Raising a lower bound a few Pauli strings at a time: 4 electrons in 4 orbitals of ScO(OH)

ScO(OH), linear at the metal. Bond lengths in Å: Sc–O2 1.62. We keep 4 electrons in 4 localized RHF/def2-SVP orbitals, and freeze the other 34. Filled in the mean field: 1 = sp(O2), 2 = π(Sc–O2). Empty: 3 = s(Sc), 4 = π*(Sc–O2).

Let a_p and b_p remove an up and a down electron from orbital p, and E_pq = a_p†a_q + b_p†b_q. Then H = Σ h_pq E_pq + ½ Σ (pq|rs) (E_pq E_rs − δ_qr E_ps) is defined by these rounded integrals, with h_pq = h_qp and (pq|rs) = (qp|rs) = (rs|pq). Any others are set to zero. That can drop small repulsion integrals, apart from their mean field, which we add to h. With that and the rounding, this H is only a model of the active space. Energies are in millihartree.
h11 = −2770, h22 = −2173, h33 = −901, h44 = −1088, h12 = 1, h13 = 199, h23 = −7, h24 = 397, h34 = 11
(11|11) = 852, (11|22) = 617, (11|33) = 235, (11|44) = 351, (22|22) = 619, (22|33) = 256, (22|44) = 398, (33|33) = 247, (33|44) = 298, (44|44) = 531
(12|12) = 82, (13|13) = 17, (14|14) = 22, (23|23) = 7, (24|24) = 85, (34|34) = 7
(11|13) = −97, (11|23) = 3, (11|24) = −160, (11|34) = −2, (22|13) = −51, (22|23) = 2, (22|24) = −118, (22|34) = −2, (33|24) = 18, (44|13) = −5, (44|24) = 39, (44|34) = −2
(12|14) = −41, (12|34) = 8, (13|24) = 29, (14|23) = 2, (14|34) = −3, (23|34) = 2

Number the spin orbitals so that c_p = a_p and c_(p+4) = b_p. The Jordan–Wigner transformation gives each a qubit, with c_j = Z_1⋯Z_(j−1)(X_j + iY_j)/2, so that its occupation is (1 − Z_j)/2. Then H is the average of this sum and its image under the exchange of up and down, j ↔ j + 4:
−4324.75 + 1201.5 Z1 + 679.5 Z2 + 4 Z3 − 167.5 Z4 + Y1Y2 + X1X2 − 3 Y2Y3 − 3 X2X3 + 6 Y3Y4 + 6 X3X4 + 267.5 Z1Z2 + 109 Z1Z3 + 164.5 Z1Z4 + 213 Z1Z5 + 308.5 Z1Z6 + 117.5 Z1Z7 + 175.5 Z1Z8 + 25.5 Y1Y3 + 25.5 X1X3 + 124.5 Z2Z3 + 156.5 Z2Z4 + 154.75 Z2Z6 + 128 Z2Z7 + 199 Z2Z8 − 8 Y2Y4 − 8 X2X4 + 145.5 Z3Z4 + 61.75 Z3Z7 + 149 Z3Z8 + 132.75 Z4Z8 + 96 Y1Z2Y3 + 96 X1Z2X3 + 235 Y2Z3Y4 + 235 X2Z3X4 − 1.5 Z1Y2Y3 − 1.5 Z1X2X3 + Z1Y3Y4 + Z1X3X4 − 1.5 Z1Y6Y7 − 1.5 Z1X6X7 + Z1Y7Y8 + Z1X7X8 + Z2Y3Y4 + Z2X3X4 − Y2Y3Z6 − X2X3Z6 + Z2Y7Y8 + Z2X7X8 + Y3Y4Z8 + X3X4Z8 + 59.5 Z1Y2Z3Y4 + 59.5 Z1X2Z3X4 + 48.5 Y1Z2Y3Z5 + 48.5 X1Z2X3Z5 + 80 Z1Y6Z7Y8 + 80 Z1X6Z7X8 + 13.5 Y1X2X3Y4 + 3 Y1Y2Y3Y4 − 10.5 Y1Y2X3X4 + 20.5 Y1Y2Y5Y6 + 41 Y1Y2X5X6 + 4 Y1Y2Y7Y8 + 4 Y1Y2X7X8 + Y1Z2Y3Z4 + 25.5 Y1Z2Y3Z6 + 2.5 Y1Z2Y3Z8 − 10.5 X1X2Y3Y4 + 3 X1X2X3X4 + 20.5 X1X2X5X6 + 4 X1X2Y7Y8 + 4 X1X2X7X8 + 13.5 X1Y2Y3X4 + X1Z2X3Z4 + 25.5 X1Z2X3Z6 + 2.5 X1Z2X3Z8 + 59 Y2Z3Y4Z6 + 59 X2Z3X4Z6 + 1.75 Y2Y3Y6Y7 + 3.5 Y2Y3X6X7 + Y2Y3Y7Y8 + Y2Y3X7X8 − 9 Y2Z3Y4Z7 − 19.5 Y2Z3Y4Z8 + 1.75 X2X3X6X7 + X2X3Y7Y8 + X2X3X7X8 − 9 X2Z3X4Z7 − 19.5 X2Z3X4Z8 + 1.75 Y3Y4Y7Y8 + 3.5 Y3Y4X7X8 + 1.75 X3X4X7X8 − 20.5 Y1Z2Z3Y4Y5Y6 − 20.5 X1Z2Z3X4Y5Y6 + 4.25 Y1Z2Y3Y5Z6Y7 + 8.5 Y1Z2Y3X5Z6X7 + 14.5 Y1Z2Y3Y6Z7Y8 + 14.5 Y1Z2Y3X6Z7X8 − 20.5 Y1Z2Z3Y4X5X6 + Y1Z2Z3Y4Y6Y7 + Y1Z2Z3Y4X6X7 − 1.5 Y1Z2Z3Y4Y7Y8 − 1.5 Y1Z2Z3Y4X7X8 − 20.5 X1Z2Z3X4X5X6 + 4.25 X1Z2X3X5Z6X7 + 14.5 X1Z2X3Y6Z7Y8 + 14.5 X1Z2X3X6Z7X8 + X1Z2Z3X4Y6Y7 + X1Z2Z3X4X6X7 − 1.5 X1Z2Z3X4Y7Y8 − 1.5 X1Z2Z3X4X7X8 + 21.25 Y2Z3Y4Y6Z7Y8 + 42.5 Y2Z3Y4X6Z7X8 + 21.25 X2Z3X4X6Z7X8 + 5.5 Y1Z2Z3Y4Y5Z6Z7Y8 + 11 Y1Z2Z3Y4X5Z6Z7X8 + 5.5 X1Z2Z3X4X5Z6Z7X8

E₀ is the lowest energy of this finite-basis H for N↑ = 2 up and N↓ = 2 down electrons. ⟨H⟩ is linear in the moments, the expectation values of Pauli strings. As H is real, we can take the state to be real. Then strings with an odd number of Y's have moment zero, and so do those that change N↑ by an odd number. We also average the state over the exchange, so that images have the same moment. Minimizing ⟨H⟩ over all values of the moments that meet a chosen set of necessary conditions is a semidefinite program, and gives a lower bound (the moment or sum-of-squares hierarchy, or bootstrap).

The conditions that we impose are:
- Box bounds: every moment is within ±1.
- The square O†O has ⟨O†O⟩ ≥ 0 for every real combination O of the operators in a chosen basis, so that their moment matrix ⟨A†B⟩ is positive semidefinite. The basis can hold 1 and any string that is quadratic in the fermions: a single Z, or X or Y on each of two qubits with Z's between them, times i if it has one Y. The matrix has two blocks: mixed, for those that change N↑ by one, and same-spin, for the others. A moment enters the program when it first appears in H or in a condition, so a larger basis can bring new unknowns. So we test a candidate on the known part of its matrix, leaving out the operators whose products with it are new moments.
- Sum rules: ⟨(2N↑ − 4)P⟩ = ⟨(2N↓ − 4)P⟩ = 0 for every operator P that the basis can hold, where 2N↑ = 4 − Z1 − Z2 − Z3 − Z4 and 2N↓ = 4 − Z5 − Z6 − Z7 − Z8.

This H is small enough to diagonalize, so we do that first. To make a trial state, we take the main kets of the exact lowest state, and optimize and round their amplitudes. This trial state, which we don't normalize, gives an upper bound. Its kets give the qubits in order, with Z = 1 on 0 and Z = −1 on 1.
ψ = 500|11001100⟩ − 40|10011001⟩ + 15|10011100⟩ + 15|11001001⟩ + 12|10010110⟩ + 12|01101001⟩ − 11|00111100⟩ − 11|11000011⟩ − 5|01101100⟩ − 5|11000110⟩ − 4|10101010⟩ − 4|01100110⟩ + 4|00111001⟩ − 4|01010101⟩ + 4|10010011⟩
Its energy is U ≈ −6120.779, and its correlation energy, counted from its first ket, is 9.8. By the gap we mean U minus the lower bound, and by a gain or loss a rise or fall of the lower bound. We also use E₀ to judge our progress and decide when to stop.

We start with these operators in the basis:
Block same-spin: 1, Z1, Z2, Z3, Z4, Z5, Z6, Z7, Z8
The bound is then −7909.

At each step we look for single operators or small groups that would rule out the current minimizer, and shortlist them, mainly by cheap estimates that use ψ. We try each candidate by solving again, and keep the one that raises the bound most per operator. Those that we show or work through are picked afterwards: the winner, and a sample that favours large gains and violations. Choices are made before rounding, and ties or very near ties are broken arbitrarily. Gains, losses and computed bounds follow from the rounded gaps, so a very small gain or loss shows as zero. Moments, matrix entries, weights and other diagnostics are each rounded from unrounded values, so they can disagree in the last digits, or show as zero when small. Numbers are computed in floating point unless they are called proved. Proved bounds are rounded outwards, and the windows between them come from the printed numbers, as do percentages. By the minimizer we mean the optimal moments, taken near their analytic centre if they aren't unique.

The dual solution is a certificate: it writes ⟨H⟩ as the bound plus nonnegative terms, such as weighted squares. A term's slack is its value in ψ, so the slacks add up to the gap and show where the bound, or ψ, falls short. In a tight certificate, an operator's square can therefore have a large weight only if the operator nearly annihilates ψ. A certificate's split into squares isn't unique, so squares that we quote in different places can come from different splits.

Step 1. The gap is 1788. We try 30 candidates, and show 12.
(a) The minimizer has ⟨Y2Z3Y4⟩ = −1 (0.05 in ψ; coefficient 235 in ⟨H⟩, counting every term with this moment), ⟨Z1Y2Z3Y4⟩ = −1 (−0.05 in ψ; coefficient 59.5 in ⟨H⟩) and ⟨Z1⟩ = −1. For O = Z1 + Y2Z3Y4 + 1,
⟨O†O⟩ = 3 + 2⟨Z1Y2Z3Y4⟩ + 2⟨Z1⟩ + 2⟨Y2Z3Y4⟩ = 3.00 − 2.00 − 2.00 − 2.00 = −3.00, against 1.0 in ψ.
Adding Y2Z3Y4 would constrain ⟨Y2Z3Y4⟩, ⟨Z1Y6Z7Y8⟩, ⟨Y2Z3Y4Z8⟩, ⟨Y2Z3Y4Z7⟩ and 3 more, whose box-bound terms have slack 247 + 50 + 43 + 34 + 94 = 468. It gains 624.
(b) The minimizer has ⟨X2Z3X4⟩ = −1 (0.05 in ψ; coefficient 235 in ⟨H⟩) and ⟨Z1X6Z7X8⟩ = −1 (−0.05 in ψ; coefficient 80 in ⟨H⟩). For O = Z1 + X6Z7X8 + 1,
⟨O†O⟩ = 3 + 2⟨Z1X6Z7X8⟩ + 2⟨Z1⟩ + 2⟨X2Z3X4⟩ = 3.00 − 2.00 − 2.00 − 2.00 = −3.00, against 1.0 in ψ.
Adding X6Z7X8 would constrain ⟨X2Z3X4⟩, ⟨Z1X6Z7X8⟩, ⟨X2Z3X4Z8⟩, ⟨X2Z3X4Z7⟩ and 3 more, whose box-bound terms have slack 247 + 50 + 43 + 34 + 94 = 468. It gains 624.
Gains from other candidates: iY2Z3X4 → 256; Y2Z3Y4, X5Z6X7 and X6Z7X8 → 1212; Y2Z3Y4 and X6Z7X8 → 912; X2X3 → 10; X2Z3X4 → 624; X2Z3X4 and Y6Z7Y8 → 912; iX5Z6Y7 → 161; Y6Y7 → 10; Y6Z7Y8 → 624; Y2Z3Z4Y5, X4X5 and iX4Y5 → 178.
We keep Y2Z3Y4.

Step 2. The gap is 1164. We try 30 candidates, and show 14.
(a) The minimizer has ⟨Y1Z2Y3⟩ = −1 (0.02 in ψ; coefficient 96 in ⟨H⟩), ⟨Y1Z2Y3Z5⟩ = −1 (−0.02 in ψ; coefficient 48.5 in ⟨H⟩) and ⟨Z1⟩ = −1.00. For O = Z1 + Y5Z6Y7 + 1,
⟨O†O⟩ = 3 + 2⟨Y1Z2Y3Z5⟩ + 2⟨Z1⟩ + 2⟨Y1Z2Y3⟩ = 3.00 − 2.00 − 2.00 − 2.00 = −3.00, against 1.0 in ψ.
Adding Y5Z6Y7 would constrain ⟨Y1Z2Y3⟩, ⟨Y1Z2Y3Z5⟩, ⟨Y1Z2Y3Z7⟩, ⟨Y1Z2Y3Y6Z7Y8⟩ and 4 more, whose box-bound terms have slack 98 + 32 + 16 + 14 + 47 = 207. It gains 280.
(b) The minimizer has ⟨Z1X6Z7X8⟩ = −1 (−0.05 in ψ; coefficient 80 in ⟨H⟩) and ⟨X2Z3X4⟩ = −0.48 (0.05 in ψ; coefficient 235 in ⟨H⟩). For O = Z1 + 0.8 X6Z7X8 + 0.8,
⟨O†O⟩ = 2.28 + 1.6⟨Z1X6Z7X8⟩ + 1.6⟨Z1⟩ + 1.28⟨X2Z3X4⟩ = 2.28 − 1.60 − 1.60 − 0.61 = −1.53, against 0.66 in ψ.
Adding X6Z7X8 would constrain ⟨Z1X6Z7X8⟩, ⟨X2Z3X4Z8⟩, ⟨Y2Z3Y4X6Z7X8⟩, ⟨X2Z3X4Z7⟩ and 3 more, whose box-bound terms have slack 50 + 43 + 36 + 34 + 94 = 257. It gains 288.
Gains from other candidates: Y1Z2Y3 → 278; Y1Z2Y3, X1Z2X3 and X6Z7X8 → 706; iX1Z2Y3 → 156; iY2X3 → 18; X2Z3X4 → 255; iX3Y4 → 17; iY5Z6X7 → 158; X5Z6X7 → 280; X6X7 → 10; iY7X8 → 12; Y7Y8 → 11; iY1Z2Z3Z4X5, X3Z4X5 and iX3Z4Y5 → 92.
We keep X6Z7X8.

Step 3. The gap is 876. We try 30 candidates, and show 10.
Terms with most slack, taking at most one from each block: 96(1 + ⟨Y1Z2Y3⟩) has 98; 96(1 + ⟨X1Z2X3⟩) has 98.
(a) The minimizer has ⟨Y1Z2Y3⟩ = −1 (0.02 in ψ; coefficient 96 in ⟨H⟩), ⟨Y1Z2Y3Z5⟩ = −1 (−0.02 in ψ; coefficient 48.5 in ⟨H⟩) and ⟨Z1⟩ = −0.99. For O = Y1Z2Y3 + Z5 + 1,
⟨O†O⟩ = 3 + 2⟨Y1Z2Y3Z5⟩ + 2⟨Y1Z2Y3⟩ + 2⟨Z1⟩ = 3.00 − 2.00 − 2.00 − 1.98 = −2.98, against 1.0 in ψ.
Adding Y1Z2Y3 would constrain ⟨Y1Z2Y3⟩, ⟨Y1Z2Y3Z5⟩, ⟨Y1Z2Y3Z7⟩, ⟨Y1Z2Y3X6Z7X8⟩ and 5 more, whose box-bound terms have slack 98 + 32 + 16 + 14 + 59 = 219. It gains 300.
(b) For O = Y1Z2Z3Z4Z5Z6Y7 + X1Z2Z3Z4X5 + iX1Z2Z3Z4Z5Z6Y7,
⟨O†O⟩ = 3 + 2⟨Y1Z2Y3Z5⟩ + 2⟨Z1⟩ + 2⟨Y1Z2Y3⟩ = 3.00 − 2.00 − 1.98 − 2.00 = −2.98, against 1.0 in ψ.
Adding Y1Z2Z3Z4Z5Z6Y7, X1Z2Z3Z4X5 and iX1Z2Z3Z4Z5Z6Y7 would constrain ⟨Y1Z2Y3⟩ and ⟨Y1Z2Y3Z5⟩, whose box-bound terms have slack 98 + 32 = 130. They gain 91.
Gains from other candidates: Y1Z2Y3, Y5Z6Y7 and X5Z6X7 → 448; Y1Z2Y3 and X5Z6X7 → 425; X1Z2X3 → 297; iY3X4 → 12; iY5Z6X7 → 161; Y5Z6Y7 → 297; X5Z6X7 → 300; X7X8 → 12.
We keep Y1Z2Y3. The new certificate has Y1Z2Y3 in the square of Z3 + 0.99 Z4 − 0.28 Y1Z2Y3 − 0.14 X6Z7X8 − 1.85 + …, with weight 189, and its cross terms with Y1Z2Y3 supply all of the coefficient 14.5 of ⟨Y1Z2Y3X6Z7X8⟩ in ⟨H⟩.

Step 4. The gap is 576. We try 29 candidates, and show 8.
(a) The minimizer has ⟨X1X2Y3Y4⟩ = 1 (0.04 in ψ; coefficient −10.5 in ⟨H⟩), ⟨X1Z2X3X6Z7X8⟩ = −1 (−0.04 in ψ; coefficient 14.5 in ⟨H⟩) and ⟨Y2Z3Y4X6Z7X8⟩ = −0.73 (−0.15 in ψ; coefficient 42.5 in ⟨H⟩). For O = X1Z2X3 + 0.9 Y2Z3Y4 + 0.9 X6Z7X8,
⟨O†O⟩ = 2.62 − 1.8⟨X1X2Y3Y4⟩ + 1.8⟨X1Z2X3X6Z7X8⟩ + 1.62⟨Y2Z3Y4X6Z7X8⟩ = 2.62 − 1.80 − 1.80 − 1.18 = −2.16, against 2.2 in ψ.
Adding X1Z2X3 would constrain ⟨X1Z2X3Z5⟩, ⟨X1Z2X3Z7⟩, ⟨X1Z2X3X6Z7X8⟩, ⟨X1Z2X3Z8⟩ and 4 more, whose box-bound terms have slack 32 + 16 + 14 + 13 + 43 = 118. It gains 118.
(b) The minimizer has ⟨X1Y2Y3X4⟩ = −1 (−0.04 in ψ; coefficient 13.5 in ⟨H⟩), ⟨X1Z2X3Y6Z7Y8⟩ = −1 (−0.04 in ψ; coefficient 14.5 in ⟨H⟩), ⟨X1Z2X3Z5⟩ = −1 (−0.02 in ψ; coefficient 48.5 in ⟨H⟩), ⟨Z1Y2Z3Y4⟩ = −0.14 and ⟨Z1X6Z7X8⟩ = −0.47. For O = X5Z6X7 + 0.8 Y2Z3Y4 + 0.8 X6Z7X8 + 0.7 Z1,
⟨O†O⟩ = 2.77 + 1.6⟨X1Z2X3Y6Z7Y8⟩ + 1.6⟨X1Y2Y3X4⟩ + 1.4⟨X1Z2X3Z5⟩ + 1.28⟨Y2Z3Y4X6Z7X8⟩ + 1.12⟨Z1Y2Z3Y4⟩ + 1.12⟨Z1X6Z7X8⟩ = 2.77 (diagonal) − 6.22 (cross terms) = −3.45, against 2.3 in ψ.
Adding X5Z6X7 would constrain ⟨X1Z2X3Z5⟩, ⟨X1Z2X3Z7⟩, ⟨X1Z2X3Y6Z7Y8⟩, ⟨X1Z2X3Z8⟩ and 5 more, whose box-bound terms have slack 32 + 16 + 14 + 13 + 55 = 130. It gains 125.
Gains from other candidates: iY2Z3X4 → 46; iX2Z3Y4 → 41; iX3Y4 → 18; iX6Y7 → 17; iX6Z7Y8 → 44; iY1Z2Z3Z4X5, X1Z2Z3Z4X5 and Y2Z3Z4Z5Y6 → 29.
We keep X5Z6X7.

Step 5. The gap is 451. We try 30 candidates, and show 9.
(a) The minimizer has ⟨X1Y2Y3X4⟩ = 1.00 (−0.04 in ψ; coefficient 13.5 in ⟨H⟩), ⟨X1X2Y3Y4⟩ = 1 (0.04 in ψ; coefficient −10.5 in ⟨H⟩) and ⟨Z2Z4⟩ = −1. For O = X5Z6X7 + Y6Z7Y8 − X6Z7X8,
⟨O†O⟩ = 3 − 2⟨X1X2Y3Y4⟩ − 2⟨X1Y2Y3X4⟩ + 2⟨Z2Z4⟩ = 3.00 − 2.00 − 2.00 − 2.00 = −3.00, against 1.0 in ψ.
Adding Y6Z7Y8 would constrain ⟨Y2Z3Y4Y6Z7Y8⟩, ⟨Y1Z2Y3Y6Z7Y8⟩ and ⟨X1X2Y3Y4⟩, whose box-bound terms have slack 18 + 14 + 10 = 42. It gains 25.
(b) The minimizer has ⟨X2X3⟩ = 1 (0.00 in ψ; coefficient −3 in ⟨H⟩), ⟨X2X3Z6⟩ = 1 (0.00 in ψ; coefficient −1 in ⟨H⟩) and ⟨Z2⟩ = −0.97. For O = Z2 − X6X7 + 1,
⟨O†O⟩ = 3 − 2⟨X2X3Z6⟩ + 2⟨Z2⟩ − 2⟨X2X3⟩ = 3.00 − 2.00 − 1.94 − 2.00 = −2.94, against 1.0 in ψ.
Adding X6X7 would bring in the new moments ⟨Y1Z2Y3X6X7⟩ and ⟨Y2Z3Y4X6X7⟩, and constrain ⟨X2X3⟩, ⟨Z1X6X7⟩, ⟨Z1X2X3⟩, ⟨X2X3Z4⟩ and 2 more, whose box-bound terms have slack 3 + 1 + 1 + 1 + 1 = 7. It gains 10.
Gains from other candidates: iY2Z3X4 → 51; iX2Z3Y4 → 45; Y6Y7 → 10; iY6Z7X8 → 45; iX6Z7Y8 → 51; Y1Z2Z3Z4Y5, iX1Z2Z3Z4Y5 and X2Z3Z4Z5X6 → 29; iY1Z2Z3Z4Z5X6, X2Z3Z4X5 and iX2Z3Z4Y5 → 29.
We keep iY2Z3X4. To see why iY2Z3X4 and Y2Z3Y4 go together, note that iY2Z3X4|11001100⟩ = Y2Z3Y4|11001100⟩. So this ket of ψ is annihilated by iY2Z3X4 − Y2Z3Y4. Its square averages to 0.034 in ψ, against 1.0 for iY2Z3X4 alone. The new certificate has iY2Z3X4 in the square of Y2Z3Y4 − 0.95 iY2Z3X4 − 0.9 Z4 + 2.75 + …, with weight 63.

Step 6. The gap is 400. We try 30 candidates, and show 10.
Terms with most slack: 41(1 + ⟨Y1Y2X5X6⟩) has 41; the square of Z3 + 0.93 Z4 + 0.84 Z8 − 2.77 + … with weight 86 has 28; 21(1 + ⟨Y1Y2Y5Y6⟩) has 21.
(a) The minimizer has ⟨Y1Y2X3X4⟩ = 1 (0.04 in ψ; coefficient −10.5 in ⟨H⟩), ⟨X1Z2X3X6Z7X8⟩ = −1 (−0.04 in ψ; coefficient 14.5 in ⟨H⟩) and ⟨Y1Z2Y3X5Z6X7⟩ = −0.85 (−0.01 in ψ; coefficient 8.5 in ⟨H⟩). For O = Y1Z2Y3 + X2Z3X4 + X5Z6X7,
⟨O†O⟩ = 3 − 2⟨Y1Y2X3X4⟩ + 2⟨Y1Z2Y3X5Z6X7⟩ + 2⟨X1Z2X3X6Z7X8⟩ = 3.00 − 2.00 − 1.70 − 2.00 = −2.70, against 2.8 in ψ.
Adding X2Z3X4 would constrain ⟨X2Z3X4X6Z7X8⟩, ⟨X1Z2X3X6Z7X8⟩ and ⟨Y1Y2X3X4⟩, whose box-bound terms have slack 18 + 14 + 10 = 42. It gains 56.
(b) The minimizer has ⟨Y2Y3⟩ = 1 (0.00 in ψ; coefficient −3 in ⟨H⟩), ⟨X1X2⟩ = −1 (0.00 in ψ; coefficient 1 in ⟨H⟩), ⟨X1Z2X3Z5⟩ = −0.51 (−0.02 in ψ; coefficient 48.5 in ⟨H⟩) and ⟨Z1Z7⟩ = −0.86. For O = iY6X7 + 0.9 Z7 + 0.8 X5Z6X7 + 0.7 Z1,
⟨O†O⟩ = 2.94 − 1.8⟨Y2Y3⟩ + 1.6⟨X1X2⟩ + 1.26⟨Z1Z7⟩ + 1.12⟨X1Z2X3Z5⟩ = 2.94 − 1.80 − 1.60 − 1.08 − 0.57 = −2.11, against 1.7 in ψ.
Adding iY6X7 would bring in the new moment ⟨Y2Z3X4Y6X7⟩, and constrain ⟨Y2Y3⟩, ⟨X2X3⟩ and ⟨X1X2⟩, whose box-bound terms have slack 3 + 3 + 1 = 7. It gains 8.
Gains from other candidates: Y2Y3 → 20; iY3X4 → 12; Y5Z6Y7 → 28; Y6Y7 → 10; iY6Z7X8 → 17; iY1Z2Z3Z4X5, Y1Z2Z3Z4Y5 and X2Z3Z4Z5X6 → 29; iY1Z2Z3Z4X5, X1Z2Z3Z4X5 and Y2Z3Z4Z5Y6 → 29; Y1Z2Z3Z4Z5Y6, iX1Z2Z3Z4Z5Y6 and iY2Z3Z4X5 → 29.
We keep X2Z3X4. Note that X2Z3X4|11001100⟩ = iY2Z3X4|11001100⟩. So this ket of ψ is annihilated by X2Z3X4 − iY2Z3X4. Its square averages to 0.034 in ψ, against 1.0 for X2Z3X4 alone. The new certificate has X2Z3X4 in the square of iY2Z3X4 − 0.94 X2Z3X4 − 0.26 X6Z7X8 − 1.89 + …, with weight 44, and its cross terms with X2Z3X4 supply all of the coefficient 21.25 of ⟨X2Z3X4X6Z7X8⟩ in ⟨H⟩.

Step 7. The gap is 344. We try 30 candidates, and show 9.
(a) The minimizer has ⟨Y1Y2X5X6⟩ = −1 (0.00 in ψ; coefficient 41 in ⟨H⟩) and ⟨Z1⟩ = −0.97. For O = iX1Z2Z3Z4Z5Y6 + 0.7 Y1Z2Z3Z4Z5Y6 + 0.7 iY2Z3Z4X5,
⟨O†O⟩ = 1.98 + 1.4⟨Z1⟩ + 1.4⟨Y1Y2X5X6⟩ = 1.98 − 1.36 − 1.40 = −0.78, against 0.59 in ψ.
Adding Y1Z2Z3Z4Z5Y6, iX1Z2Z3Z4Z5Y6 and iY2Z3Z4X5 would constrain ⟨Y1Y2X5X6⟩, whose box-bound term has slack 41. They gain 30.
(b) The minimizer has ⟨X1X2Y3Y4⟩ = 1 (0.04 in ψ; coefficient −10.5 in ⟨H⟩), ⟨Y1Z2Y3Y6Z7Y8⟩ = −1 (−0.04 in ψ; coefficient 14.5 in ⟨H⟩) and ⟨Y1Z2Y3X5Z6X7⟩ = −0.67 (−0.01 in ψ; coefficient 8.5 in ⟨H⟩). For O = Y6Z7Y8 + 0.9 Y1Z2Y3 + 0.9 X5Z6X7,
⟨O†O⟩ = 2.62 + 1.8⟨Y1Z2Y3Y6Z7Y8⟩ − 1.8⟨X1X2Y3Y4⟩ + 1.62⟨Y1Z2Y3X5Z6X7⟩ = 2.62 − 1.80 − 1.80 − 1.09 = −2.07, against 2.5 in ψ.
Adding Y6Z7Y8 would constrain ⟨Y2Z3Y4Y6Z7Y8⟩, ⟨Y1Z2Y3Y6Z7Y8⟩ and ⟨X1X2Y3Y4⟩, whose box-bound terms have slack 18 + 14 + 10 = 42. It gains 28.
Gains from other candidates: iY1Z2Z3X4 → 11; Y2Y3 → 20; X2X3 → 10; iY3X4 → 17; Y3Y4 → 13; iX6Y7 → 9; iY1Z2Z3Z4X5, X1Z2Z3Z4X5 and Y2Z3Z4Z5Y6 → 30.
We keep Y6Z7Y8.

Step 8. The gap is 316. We try 30 candidates, and show 11.
(a) The minimizer has ⟨Y2Y3⟩ = 1 (0.00 in ψ; coefficient −3 in ⟨H⟩), ⟨Z1Y2Y3⟩ = 1 (0.00 in ψ; coefficient −1.5 in ⟨H⟩) and ⟨Z1⟩ = −0.99. For O = Z1 − Y2Y3 + 1,
⟨O†O⟩ = 3 − 2⟨Z1Y2Y3⟩ + 2⟨Z1⟩ − 2⟨Y2Y3⟩ = 3.00 − 2.00 − 1.98 − 2.00 = −2.98, against 1.0 in ψ.
Adding Y2Y3 would bring in the new moments ⟨X1Z2X3Y6Y7⟩, ⟨Y2Z3Y4Y6Y7⟩ and ⟨X2Z3X4Y6Y7⟩, and constrain ⟨X3X4⟩, ⟨Y2Y3⟩, ⟨Z1Y6Y7⟩, ⟨Z1Y2Y3⟩ and 4 more, whose box-bound terms have slack 6 + 3 + 1 + 1 + 2 = 13. It gains 21.
(b) The minimizer has ⟨Y1Y2X5X6⟩ = −1 (0.00 in ψ; coefficient 41 in ⟨H⟩). For O = iX2Z3Z4Y5 + 0.7 iY1Z2Z3Z4Z5X6 − 0.7 X2Z3Z4X5,
⟨O†O⟩ = 1.98 + 1.4⟨Y1Y2X5X6⟩ + 1.4⟨Z1⟩ = 1.98 − 1.40 − 1.39 = −0.81, against 0.59 in ψ.
Adding iY1Z2Z3Z4Z5X6, X2Z3Z4X5 and iX2Z3Z4Y5 would constrain ⟨Y1Y2X5X6⟩, whose box-bound term has slack 41. They gain 32.
Gains from other candidates: iX1Z2Y3 → 20; iY2X3 → 18; X2X3 → 10; Y3Y4, X3X4 and X7X8 → 26; X3X4 → 19; iX3Y4 → 19; iY6X7 → 18; iY6Z7X8 → 15; iX7Y8 → 17.
We keep Y2Y3.

Step 9. The gap is 295.3. We try 30 candidates, and show 12.
(a) The minimizer has ⟨Y2Z3Y4Y6Y7⟩ = 0.69 (0.00 in ψ; coefficient 0 in ⟨H⟩), ⟨Y1Z2Y3Y6Z7Y8⟩ = −0.71 (−0.04 in ψ; coefficient 14.5 in ⟨H⟩) and ⟨Z4⟩ = 0.97. For O = Y6Z7Y8 − 0.7 iY6Z7X8 + 0.5 Y1Z2Y3 − 0.5 Y2Y3,
⟨O†O⟩ = 1.99 − 1.4⟨Z4⟩ + ⟨Y1Z2Y3Y6Z7Y8⟩ − ⟨Y2Z3Y4Y6Y7⟩ = 1.99 − 1.36 − 0.71 − 0.69 = −0.77, against 0.57 in ψ.
Adding iY6Z7X8 would bring in the new moment ⟨Y2Z3X4Y6Z7X8⟩. It gains 15.3.
(b) The minimizer has ⟨X1Z2X3Y6Y7⟩ = −0.95 (0.00 in ψ; coefficient 0 in ⟨H⟩) and ⟨Z3⟩ = 0.98. For O = Y2Y3 − 0.7 iY2X3 + 0.7 X5Z6X7,
⟨O†O⟩ = 1.98 − 1.4⟨Z3⟩ + 1.4⟨X1Z2X3Y6Y7⟩ = 1.98 − 1.37 − 1.33 = −0.72, against 0.58 in ψ.
Adding iY2X3 gains 1.6.
Gains from other candidates: iX1Z2Y3 → 20.0; X1Z2Z3X4 → 2.3; X2X3 → 4.4; Y3Y4 → 2.9; iY5X6 → 2.0; X6X7 → 4.7; iX6Z7Y8 → 15.4; iY1Z2Z3Z4Z5X6, X2Z3Z4X5 and iX2Z3Z4Y5 → 31.4; X1Z2Z3Z4X5, iX1Z2Z3Z4Y5 and Y2Z3Z4Z5Y6 → 31.4; iX1Z2Z3Z4Z5Y6, iY2Z3Z4X5 and Y2Z3Z4Y5 → 31.4.
We keep iX1Z2Y3. Note that iX1Z2Y3|11001100⟩ = −Y1Z2Y3|11001100⟩. So this ket of ψ is annihilated by iX1Z2Y3 + Y1Z2Y3. Its square averages to 0.005 in ψ, against 1.0 for iX1Z2Y3 alone. The new certificate has iX1Z2Y3 in the square of iX1Z2Y3 + Y1Z2Y3 − 0.3 Z3 + 0.66 + …, with weight 98.

Step 10. The gap is 275.3. We try 30 candidates.
Terms with most slack: 41(1 + ⟨Y1Y2X5X6⟩) has 41; the square of Z4 + 0.98 Z3 + 0.7 iY2Z3X4 − 2.47 + … with weight 80 has 22; 21(1 + ⟨Y1Y2Y5Y6⟩) has 21.
The off-diagonal moments that lower the minimizer's energy most, relative to ψ, are ⟨Y1Y2X5X6⟩ = −1 (0.00 in ψ; coefficient 41 in ⟨H⟩), ⟨Y1Y2Y5Y6⟩ = −1 (0.00 in ψ; coefficient 20.5 in ⟨H⟩), ⟨X1X2X5X6⟩ = −1 (0.00 in ψ; coefficient 20.5 in ⟨H⟩) and ⟨Y1Z2Z3Y4Y5Y6⟩ = 1 (0.00 in ψ; coefficient −20.5 in ⟨H⟩).
As a check, we then solve for each operator not yet in block same-spin, with these gains: iY1X2 → 0.5; Y1Y2 → 0.1; iY1Z2X3 → 0.6; iY1Z2Z3X4 → 2.0; Y1Z2Z3Y4 → 0.0; X1X2 → 0.1; iX1Y2 → 0.5; X1Z2X3 → 16.8; X1Z2Z3X4 → 1.6; iX1Z2Z3Y4 → 0.1; iY2X3 → 2.9; X2X3 → 5.6; iX2Y3 → 2.5; iX2Z3Y4 → 2.4; iY3X4 → 2.5; Y3Y4 → 4.1; X3X4 → 2.8; iX3Y4 → 2.6; iY5X6 → 0.5; Y5Y6 → 1.2; iY5Z6X7 → 12.3; Y5Z6Y7 → 15.1; iY5Z6Z7X8 → 0.1; Y5Z6Z7Y8 → 0.7; X5X6 → 0.2; iX5Y6 → 0.5; iX5Z6Y7 → 11.4; X5Z6Z7X8 → 0.7; iX5Z6Z7Y8 → 0.8; iY6X7 → 2.0; Y6Y7 → 2.5; iY6Z7X8 → 13.5; X6X7 → 5.6; iX6Y7 → 1.9; iX6Z7Y8 → 13.6; iY7X8 → 2.5; Y7Y8 → 4.7; X7X8 → 3.1; iX7Y8 → 2.5.
The best of these is also the best of our candidates. We keep X1Z2X3. Note that X1Z2X3|11001100⟩ = −iX1Z2Y3|11001100⟩. So this ket of ψ is annihilated by X1Z2X3 + iX1Z2Y3. Its square averages to 0.005 in ψ, against 1.0 for X1Z2X3 alone. The new certificate has X1Z2X3 in the square of X1Z2X3 − 0.88 Z7 + 0.73 iX1Z2Y3 + 2 + …, with weight 22.

Step 11. The gap is 258.5. We try 30 candidates, and show 7.
Gains from some candidates: iY2X3 → 3.9; X2X3 → 6.0; Y5Z6Y7 → 4.1; X5Z6Z7X8 → 0.8; Y7Y8 → 5.1; Y1Z2Z3Z4Y5, iX1Z2Z3Z4Y5 and X2Z3Z4Z5X6 → 33.8; X1Z2Z3Z4X5, iX1Z2Z3Z4Y5 and Y2Z3Z4Z5Y6 → 33.8.
A larger group can help where its members can't. So when progress is slow, we may also add many of a block's operators at once, and repeatedly drop those that the certificate needs least. Of the groups along the way that are small enough for one step (never over 14) and keep over 15% of the gain that the pruning starts with, we take the one that gains most per operator. Blocks that lack fewer than four operators are left out. A dash means that the operators added gain too little to be worth pruning, or that pruning left no such group. In block mixed the pruning starts from only 40 of the missing operators.
block | missing operators | gain from all | group left by pruning | its gain | per operator
same-spin | 38 | 244.6 | Y1Y2, X1X2, Y5Y6, iY5Z6Z7X8, Y5Z6Z7Y8, X5X6, X5Z6Z7X8 | 164.6 | 23.5
mixed | 64 | 253.0 | iY1Z2Z3Z4X5, Y1Z2Z3Z4Y5, iX1Z2Z3Z4Y5, iY2Z3Z4Z5X6, iY2Z3Z4Z5Z6X7, Y2Z3Z4Z5Z6Y7, iY2Z3Z4Z5Z6Z7X8, Y2Z3Z4Z5Z6Z7Y8, X2Z3Z4Z5X6, iX2Z3Z4Z5Y6, X2Z3Z4Z5Z6X7, iX2Z3Z4Z5Z6Y7, X2Z3Z4Z5Z6Z7X8, iX2Z3Z4Z5Z6Z7Y8 | 150.7 | 10.8
We keep Y1Y2, X1X2, Y5Y6, iY5Z6Z7X8, Y5Z6Z7Y8, X5X6 and X5Z6Z7X8.

In tables, O combines the new operators, and perhaps some already in the basis, so that its square has a negative average at the minimizer.

Step 12. The gap is 93.9. We try 30 candidates, and show 6.
Off the diagonal, the energy is lowered most by ⟨X1X2X5X6⟩ = −1.00 (0.00 in ψ; coefficient 20.5 in ⟨H⟩), ⟨Y1Y2Y5Y6⟩ = −0.94 (0.00 in ψ; coefficient 20.5 in ⟨H⟩), ⟨Y1Z2Z3Y4X5Z6Z7X8⟩ = −1 (−0.02 in ψ; coefficient 11 in ⟨H⟩) and ⟨Y2Z3Y4X6Z7X8⟩ = −0.41 (−0.15 in ψ; coefficient 42.5 in ⟨H⟩).
add | O | ⟨O†O⟩ | in ψ | gain
Y1Z2Z3Y4 | X5Z6Z7X8 + 0.7 Y1Z2Z3Y4 − 0.7 iY5Z6Z7X8 | −0.81 | 0.56 | 15.1
iX1Y2 | Y1Y2 + 0.7 iX1Y2 + 0.7 Y5Y6 | −0.73 | 0.59 | 0.1
Y3Y4 | Y1Y2 + Y3Y4 + Y5Y6 | −2.9 | 2.9 | 15.8
X6X7 | X6X7 − 0.6 Z2 − 0.6 Y5Z6Z7Y8 + 0.5 Y2Y3 | −1.4 | 1.9 | 5.8
Y7Y8 | Y1Y2 + Y5Y6 + Y7Y8 | −2.9 | 2.9 | 13.7
X3Z4Z5Z6X7, iX3Z4Z5Z6Y7, Y4Z5Z6Z7Y8 | X3Z4Z5Z6X7 + 0.7 iX3Z4Z5Z6Y7 − 0.7 Y4Z5Z6Z7Y8 | −0.78 | 0.59 | 2.6
We keep Y3Y4.

Step 13. The gap is 78.1. We try 30 candidates, and show 7.
Terms with most slack: the square of iY2Z3X4 + 0.93 Z8 + 0.84 Z4 − 2.76 + … with weight 76 has 13; 11(1 + ⟨Y1Z2Z3Y4X5Z6Z7X8⟩) has 11.
add | O | ⟨O†O⟩ | in ψ | gain
Y1Z2Z3Y4 | X5Z6Z7X8 + 0.7 Y1Z2Z3Y4 − 0.7 iY5Z6Z7X8 | −0.81 | 0.56 | 15.3
X1Z2Z3X4 | X5Z6Z7X8 + 0.7 X1Z2Z3X4 − 0.7 iY5Z6Z7X8 | −0.81 | 0.56 | 14.1
X2X3 | X2X3 + 0.6 X5Z6Z7X8 + 0.6 Z7 − 0.5 Y2Y3 | −1.3 | 1.0 | 4.2
iX2Y3 | Y2Y3 + 0.8 iX2Y3 − 0.5 X6Z7X8 + 0.4 X5Z6X7 | −0.28 | 0.49 | 0.5
X3X4 | X3X4 + Y5Y6 + X5X6 | −2.8 | 1.0 | 13.7
X7X8 | Y1Y2 + X1X2 + X7X8 | −2.8 | 1.0 | 11.2
iY3Z4Z5Z6X7, Y3Z4Z5Z6Y7, X4Z5Z6Z7X8 | Y3Z4Z5Z6Y7 − 0.7 iY3Z4Z5Z6X7 − 0.7 X4Z5Z6Z7X8 | −0.77 | 0.59 | 2.5
We keep Y1Z2Z3Y4.

Step 14. The gap is 62.8. We try 30 candidates.
Off the diagonal, the energy is lowered most by ⟨X1X2X5X6⟩ = −0.97 (0.00 in ψ; coefficient 20.5 in ⟨H⟩), ⟨Y1Y2Y5Y6⟩ = −0.94 (0.00 in ψ; coefficient 20.5 in ⟨H⟩), ⟨Y2Z3Y4X6Z7X8⟩ = −0.36 (−0.15 in ψ; coefficient 42.5 in ⟨H⟩) and ⟨X1Z2Z3X4X5Z6Z7X8⟩ = −1 (−0.02 in ψ; coefficient 5.5 in ⟨H⟩).
As a check, we then solve for each operator not yet in block same-spin, with these gains: iY1X2 → 0.1; iY1Z2X3 → 0.6; iY1Z2Z3X4 → 1.2; iX1Y2 → 0.0; X1Z2Z3X4 → 5.8; iX1Z2Z3Y4 → 1.2; iY2X3 → 1.2; X2X3 → 4.2; iX2Y3 → 0.4; iX2Z3Y4 → 0.6; iY3X4 → 1.3; X3X4 → 13.5; iX3Y4 → 1.2; iY5X6 → 0.2; iY5Z6X7 → 0.8; Y5Z6Y7 → 5.1; iX5Y6 → 0.1; iX5Z6Y7 → 1.1; iX5Z6Z7Y8 → 1.3; iY6X7 → 0.2; Y6Y7 → 1.9; iY6Z7X8 → 0.7; X6X7 → 4.5; iX6Y7 → 0.3; iX6Z7Y8 → 0.8; iY7X8 → 0.6; Y7Y8 → 1.0; X7X8 → 12.1; iX7Y8 → 0.6.
The best of these is also the best of our candidates. We keep X3X4. Note that X3X4|11001100⟩ = −Y3Y4|11001100⟩. So this ket of ψ is annihilated by X3X4 + Y3Y4. Its square averages to 0.035 in ψ, against 1.0 for X3X4 alone. The new certificate has X3X4 in the square of Z3 − 0.91 Y5Y6 − 0.62 Y3Y4 − 0.62 X3X4 − 1.28 + …, with weight 3.5, and its cross terms with X3X4 supply all of the coefficient 4 of ⟨Y1Y2X7X8⟩ in ⟨H⟩.

Step 15. The gap is 49.3. We try 30 candidates, and show 6.
Terms with most slack: the square of iY2Z3X4 + 0.86 Z4 + 0.85 Z8 − 2.62 + … with weight 84 has 12; 5.5(1 + ⟨X1Z2Z3X4X5Z6Z7X8⟩) has 5; 4.3(1 + ⟨Y1Z2Y3Y5Z6Y7⟩) has 4.2.
add | O | ⟨O†O⟩ | in ψ | gain
iY1X2 | X1X2 − 0.9 iY1X2 + 0.5 X5X6 + 0.3 X3X4 | −0.27 | 0.33 | 0.2
X1Z2Z3X4 | X5Z6Z7X8 + 0.7 X1Z2Z3X4 − 0.7 iY5Z6Z7X8 | −0.81 | 0.56 | 5.0
X2X3 | X2X3 + 0.6 X5Z6Z7X8 + 0.6 Z7 − 0.5 Y2Y3 | −1.4 | 1.0 | 4.1
Y5Z6Y7 | Y1Z2Y3 + 0.7 iX1Z2Y3 + 0.7 Y5Z6Y7 | −0.81 | 0.56 | 4.3
X6X7 | Y3Y4 + X3X4 + X6X7 | −2.9 | 1.0 | 5.5
X3Z4Z5Z6X7, iX3Z4Z5Z6Y7, Y4Z5Z6Z7Y8 | X3Z4Z5Z6X7 + 0.7 iX3Z4Z5Z6Y7 − 0.7 Y4Z5Z6Z7Y8 | −0.78 | 0.59 | 2.6
We keep X6X7.

Step 16. The gap is 43.8. We try 29 candidates, and show 8.
Off the diagonal, the energy is lowered most by ⟨Y1Y2Y5Y6⟩ = −0.67 (0.00 in ψ; coefficient 20.5 in ⟨H⟩), ⟨X1X2X5X6⟩ = −0.66 (0.00 in ψ; coefficient 20.5 in ⟨H⟩), ⟨Y2Z3Y4X6Z7X8⟩ = −0.35 (−0.15 in ψ; coefficient 42.5 in ⟨H⟩) and ⟨X1Z2Z3X4X5Z6Z7X8⟩ = −1 (−0.02 in ψ; coefficient 5.5 in ⟨H⟩).
add | O | ⟨O†O⟩ | in ψ | gain
X1Z2Z3X4 | X1Z2Z3X4 + X5Z6Z7X8 − 0.6 iY5Z6Z7X8 + 0.6 X6X7 | −1.6 | 1.5 | 5.6
iY5Z6X7 | X1Z2X3 + X5Z6X7 − 0.9 Y1Z2Y3 − 0.9 iY5Z6X7 | −0.25 | 0.023 | 0.2
Y5Z6Y7 | Y1Z2Y3 + 0.7 iX1Z2Y3 + 0.7 Y5Z6Y7 | −0.81 | 0.56 | 4.3
Y6Y7, Y7Y8, X7X8 | Y3Y4 + X3X4 + 0.9 Y7Y8 + 0.9 X7X8 + 0.6 Y6Y7 | −9.0 | 0.49 | 9.3
iX6Y7 | X6X7 + 0.7 Y2Y3 + 0.7 iX6Y7 | −0.76 | 0.56 | 3.0
Y7Y8, X7X8 | Y3Y4 + X3X4 + Y7Y8 + X7X8 | −7.8 | 0.08 | 8.8
X7X8 | Y3Y4 + X3X4 + X7X8 | −2.9 | 1.0 | 4.3
iY3Z4Z5Z6X7, X3Z4Z5Z6X7, Y4Z5Z6Z7Y8 | X3Z4Z5Z6X7 + 0.7 iY3Z4Z5Z6X7 − 0.7 Y4Z5Z6Z7Y8 | −0.79 | 0.59 | 2.6
We keep X1Z2Z3X4.

Steps 17 to 23, showing only what we keep:
step | gap | add | O | ⟨O†O⟩ | in ψ | gain
17 | 38.2 | Y7Y8, X7X8 | Y3Y4 + X3X4 + Y7Y8 + X7X8 | −7.7 | 0.08 | 8.8
18 | 29.37 | Y5Z6Y7 | Y1Z2Y3 + 0.7 iX1Z2Y3 + 0.7 Y5Z6Y7 | −0.80 | 0.56 | 4.30
19 | 25.07 | iX6Y7 | X6X7 + 0.7 Y2Y3 + 0.7 iX6Y7 | −0.67 | 0.56 | 3.57
20 | 21.50 | Y6Y7 | Y6Y7 + 0.7 Y2Y3 + 0.7 iX6Y7 | −0.67 | 0.58 | 2.02
21 | 19.48 | X2X3 | X6X7 + 0.7 X2X3 + 0.7 iX6Y7 | −0.74 | 0.56 | 1.30
22 | 18.18 | iX2Z3Y4 | X2Z3X4 + 0.9 iX2Z3Y4 + 0.7 X6Z7X8 − 0.4 Y6Z7Y8 | −0.060 | 0.038 | 0.92
23 | 17.26 | iX5Z6Z7Y8 | Y5Z6Z7Y8 + 0.9 iX5Z6Z7Y8 + 0.6 Y1Z2Z3Y4 − 0.5 X1Z2Z3X4 | −0.093 | 0.032 | 1.33

Step 24. The gap is 15.93. We try 19 candidates, and show 5.
Terms with most slack: the square of Z4 + 0.98 Z8 + 0.86 Z3 − 3.08 + … with weight 62 has 11.1.
Off the diagonal, the energy is lowered most by ⟨Y2Z3Y4X6Z7X8⟩ = −0.36 (−0.15 in ψ; coefficient 42.5 in ⟨H⟩), ⟨Y2Z3Y4Y6Z7Y8⟩ = −0.36 (−0.15 in ψ; coefficient 21.25 in ⟨H⟩), ⟨X2Z3X4X6Z7X8⟩ = −0.36 (−0.15 in ψ; coefficient 21.25 in ⟨H⟩) and ⟨Y2Z3Y4⟩ = 0.041 (0.053 in ψ; coefficient 235 in ⟨H⟩).
Gains from some candidates: iY1X2 and iX1Y2 → 1.44; iY2X3 → 0.17; iY5X6 → 0.11; iX5Y6 → 0.11; iY6X7 → 0.12.
We again add many operators at once and prune them. In block mixed the pruning starts from only 40 of the missing operators.
block | missing operators | gain from all | group left by pruning | its gain | per operator
same-spin | 18 | 2.06 | iY5X6, iX5Y6 | 1.62 | 0.81
mixed | 64 | 15.75 | iY2Z3Z4Z5X6, Y2Z3Z4Z5Y6, X2Z3Z4Z5X6, iX2Z3Z4Z5Y6 | 4.07 | 1.02
We keep iY2Z3Z4Z5X6, Y2Z3Z4Z5Y6, X2Z3Z4Z5X6 and iX2Z3Z4Z5Y6.

Step 25. The gap is 11.86. We try 30 candidates, and show 4.
Terms with most slack: the square of Z4 + 0.77 Z3 + 0.67 Z8 − 2.18 + … with weight 110 has 6.9.
Off the diagonal, the energy is lowered most by ⟨Y2Z3Y4X6Z7X8⟩ = −0.30 (−0.15 in ψ; coefficient 42.5 in ⟨H⟩), ⟨X2Z3X4X6Z7X8⟩ = −0.30 (−0.15 in ψ; coefficient 21.25 in ⟨H⟩) and ⟨Y2Z3Y4Y6Z7Y8⟩ = −0.30 (−0.15 in ψ; coefficient 21.25 in ⟨H⟩).
Gains from some candidates: iY5X6 → 0.36; iX5Y6 → 0.37; iX7Y8 → 0.01; Y2Z3Z4Z5Z6Z7Y8, iX2Z3Z4Z5Z6Z7Y8 and iX4Z5Z6Z7Y8 → 0.83.
We again add many operators at once and prune them. In block mixed the pruning starts from only 40 of the missing operators.
block | missing operators | gain from all | group left by pruning | its gain | per operator
same-spin | 18 | 2.02 | iY5X6, iX5Y6 | 1.70 | 0.85
mixed | 60 | 11.68 | iY4Z5Z6Z7X8, iX4Z5Z6Z7Y8 | 2.32 | 1.16
We keep iY4Z5Z6Z7X8 and iX4Z5Z6Z7Y8.

Steps 26 to 28, showing only what we keep:
step | gap | add | O | ⟨O†O⟩ | in ψ | gain
26 | 9.54 | iY6Z7X8 | Y2Z3Y4 − 0.9 iY6Z7X8 − 0.8 iY2Z3X4 + 0.5 Y6Z7Y8 + 0.5 X6Z7X8 | −0.11 | 0.032 | 1.52
27 | 8.02 | Y4Z5Z6Z7Y8, X4Z5Z6Z7X8 | iY4Z5Z6Z7X8 − Y4Z5Z6Z7Y8 + X4Z5Z6Z7X8 + iX4Z5Z6Z7Y8 − 0.4 Y2Z3Z4Z5Y6 | −0.38 | 0.012 | 2.17
28 | 5.85 | iY2Z3Z4Z5Z6Z7X8, iX2Z3Z4Z5Z6Z7Y8 | (no short one found with round coefficients and a sizeable violation) | – | – | 0.67

Step 29. The gap is 5.18. We try 48 candidates, and show 6.
Terms with most slack: the square of Z3 + 0.74 Z8 + 0.67 Z7 − 2.05 + … with weight 114 has 2.4.
Gains from some candidates: iY2X3 → 0.02; iY5X6 → 0.12; iX5Y6 → 0.12; iY1Z2Z3Z4Z5Z6X7 and X1Z2Z3Z4Z5Z6X7 → 0.00; iX1Z2Z3Z4Y5 → 0.00; X1Z2Z3Z4Z5Z6X7 and iX1Z2Z3Z4Z5Z6Y7 → 0.00.
We again add many operators at once and prune them. In block mixed the pruning starts from only 40 of the missing operators.
block | missing operators | gain from all | group left by pruning | its gain | per operator
same-spin | 17 | 0.73 | iY5X6, iX5Y6 | 0.50 | 0.25
mixed | 54 | 5.05 | iY1Z2Z3Z4X5, Y1Z2Z3Z4Y5, iY1Z2Z3Z4Z5X6, Y1Z2Z3Z4Z5Y6, X1Z2Z3Z4X5, iX1Z2Z3Z4Y5, X1Z2Z3Z4Z5X6, iX1Z2Z3Z4Z5Y6 | 3.47 | 0.43
We keep iY1Z2Z3Z4X5, Y1Z2Z3Z4Y5, iY1Z2Z3Z4Z5X6, Y1Z2Z3Z4Z5Y6, X1Z2Z3Z4X5, iX1Z2Z3Z4Y5, X1Z2Z3Z4Z5X6 and iX1Z2Z3Z4Z5Y6.

With 49 operators added, the bound is −6122.484 and the gap is 1.705. We stop here to keep the program small.

Gains from completing one block: same-spin → 0.541; mixed → 1.572.
Putting every allowed operator into the basis would leave a gap of 0.082.

A cheaper search takes the candidate with the highest score per operator at each step, without trying the others. Let −v be the lowest eigenvalue that the candidate's block would have at the minimizer, and s the average in ψ of that eigenvector's square. From the same start, each score picks up to 17 operators, and stops sooner if it finds no candidate that fits. These are its picks, and the gap after each:
By the violation v: Y1Z2Y3 → 1512; Y2Z3Y4 → 886; X2Z3X4 → 630; X1Z2X3 → 501; Y2Y3 → 492; X2X3 → 487; Y6Z7Y8 → 415; X6Z7X8 → 390; Y7Y8 → 377; X7X8 → 372; Y1Z2Z3Y4 → 365; X1Z2Z3X4 → 358; Y1Y2 → 348; X1X2 → 340; Y5Z6Z7Y8 → 298.4; X5Z6Z7X8 → 259.6; Y5Y6 → 219.5.
By the relative violation v/(v + s): Y2Z3Y4 → 1164; X2Z3X4 → 909; iY2Z3X4 → 850; iX2Z3Y4 → 848; Y3Y4 → 829; iX3Y4 → 826; X3X4 → 825; Y5Z6Y7 → 526; iX5Z6Y7 → 518; X5Z6X7 → 389; Y6Y7 → 383; iY6X7 → 382; X6X7 → 378; iX6Y7 → 377; X5Z6Z7X8 → 363; Y5Z6Z7Y8 → 351; iX5Z6Z7Y8 → 337.
By their product v²/(v + s): Y2Z3Y4 → 1164; Y5Z6Y7 → 884; X2Z3X4 → 621; X5Z6X7 → 511; Y2Y3 → 502; X2X3 → 497; Y7Y8 and X7X8 → 479; Y1Y2 and X1X2 → 461; Y3Y4 and X3X4 → 454; Y5Z6Z7Y8 → 411; X5Z6Z7X8 → 371; Y5Y6 and X5X6 → 290.0; Y6Z7Y8 → 211.6.
The search above, which also added many operators at once and pruned them, left 93.9 after 17 operators.

The sum-of-squares certificate for the conditions that we chose, rounded to rational numbers and verified in exact arithmetic, proves E₀ ≥ −6122.485. These are some of its main squares:
weight | operator | slack
115 | iX1Z2Y3 + 0.7 Y1Z2Y3 − 0.35 Z7 + 0.73 + … | 0.37
72 | X5Z6Z7X8 − 0.86 iY5Z6Z7X8 + 0.49 iX5Z6Z7Y8 + 0.34 Y5Z6Z7Y8 + … | 0.08
44 | iX5Z6Z7Y8 + 0.9 Y5Z6Z7Y8 + 0.61 iX6Y7 + 0.44 Y6Y7 + … | 0.17
40 | X2Z3Z4Z5X6 − 0.76 iY2Z3Z4Z5X6 − 0.72 iX2Z3Z4Z5Y6 − 0.49 Y1Z2Z3Z4Y5 + … | 0.14
34 | iY1Z2Z3Z4X5 − 0.85 X1Z2Z3Z4X5 + 0.8 Y1Z2Z3Z4Y5 + 0.65 iX1Z2Z3Z4Y5 + … | 0.06
32 | X1Z2Z3Z4Z5X6 − iY1Z2Z3Z4Z5X6 − iX1Z2Z3Z4Z5Y6 − Y1Z2Z3Z4Z5Y6 + … | 0.33

With the trial state, we have proved −6122.485 ≤ E₀ ≤ −6120.778, a window of 1.707, or 17% of ψ's correlation energy. Our earlier diagonalization gave E₀ ≈ −6120.843, so the lower bound is off by 1.642 and the upper by 0.065.